Four electrons on a sphere

Four electrons move on a continuous sphere of radius R = 2 bohr. In units of R and ħ²/mR², and with angular momenta l, H = Σ½lᵢ² + ΣV over six pairs, with V = 2/r along the chord r. E is the lowest level of symmetry ¹Dᵉ.

Bounds are rounded outwards (lower ones down, upper ones up). Gaps come from the printed numbers.

Shells l = 0, 1, 2, 3, … have energies 0, 1, 3, 6, … This symmetry first occurs in the configuration s²p², and has 1, 1, 3, 1, 1, 6, 4, … multiplets at kinetic energies 2, 4, 5, 6, 7, 8, 9, … So r ≤ 2 gives E ≥ 2 + 6 × 1 = 8.

In Legendre polynomials 1/r = ΣPₖ and r = 4/3 − (4/5)P₁ − (4/21)P₂ − … By exchange symmetry and angular momentum J, that state and the first of some other symmetries have these numbers of pairs.
pair | J | ⟨1/r⟩ = ⟨P₀⟩ + ⟨P₁⟩ + … | ⟨r⟩ | ¹Dᵉ | ³Pᵉ | ¹Sᵉ | ³D°
s², symmetric | 0 | 1 | 4/3 | 1 | 1 | 1 | 0
sp, antisymmetric | 1 | 1 − 1/3 = 2/3 | 8/5 | 3 | 3 | 3 | 5/2
sp, symmetric | 1 | 1 + 1/3 = 4/3 | 16/15 | 1 | 1 | 1 | 1/2
p², antisymmetric | 1 | 1 + 0 − 1/5 = 4/5 | 48/35 | 0 | 1 | 0 | 3/2
p², symmetric | 0 | 1 + 0 + 2/5 = 7/5 | 44/35 | 0 | 0 | 1 | 0
p², symmetric | 2 | 1 + 0 + 1/25 = 26/25 | 232/175 | 1 | 0 | 0 | 3/2
For ¹Dᵉ, first order is 2 + 2 × (1.0000 + 2.0000 + 1.3333 + 1.0400), so E ≤ 12.747. Bazley's V ≥ Π(ΠV⁻¹Π)⁻¹Π, with Π projecting on this configuration, puts 1/⟨r⟩ for ⟨1/r⟩, giving 2 + 2 × (0.7500 + 1.8750 + 0.9375 + 0.7543) ≈ 10.634, but the untouched levels start at 4, so only that much is proved.

Projecting V + c on all products under a kinetic cut leaves the others above cut − 6c. For example 1/(V + 2.7) ≈ 0.229 − 0.0640P₁ − 0.0369P₂ − 0.0239P₃ − … Against Rayleigh–Ritz there, relative to the Coulomb shift 9.62:
cut | multiplets | c | lower | upper | gap | time
5 | 2 | 0 | 5.000 | 12.582 | 79% | 6 ms
8 | 7 | 0 | 8.000 | 11.911 | 41% | 30 ms
10 | 17 | 0 | 10.000 | 11.769 | 18% | 50 ms
14 | 40 | 0.3 | 11.459 | 11.665 | 2.1% | 0.15 s
20 | 90 | 1.3 | 11.506 | 11.636 | 1.4% | 0.48 s
28 | 226 | 2.7 | 11.536 | 11.620 | 0.87% | 7.8 s (with set-up for all rows)
At the last cut c = 0 would give 11.515. Altogether 11.536 ≤ E ≤ 11.620. In the trial state's main configurations, the projected (and trial) state has weight 0.853 (0.827) in s²p², 0.068 (0.075) in sp²d, 0.036 (0.041) in p⁴, 0.012 (0.015) in s²d² and 0.012 (0.015) in s²pf, and its pairs average P₁ ≈ −0.192 (−0.195), P₂ ≈ −0.045 (−0.052) and P₃ ≈ −0.006 (−0.008).

The same method encloses those other symmetries' lowest levels.
symmetry | first in | first order | lowest level | against E
³Pᵉ | s²p² | 2 + 2 × (1.0000 + 2.0000 + 1.3333 + 0.8000) ≈ 12.267 | [11.269, 11.359] | 0.177 to 0.351 below
¹Sᵉ | s²p² | 2 + 2 × (1.0000 + 2.0000 + 1.3333 + 1.4000) ≈ 13.467 | [11.86, 12.01] | 0.240 to 0.474 above
³D° | sp³ | 3 + 2 × (1.6667 + 0.6667 + 1.2000 + 1.5600) ≈ 13.187 | [12.148, 12.214] | 0.528 to 0.678 above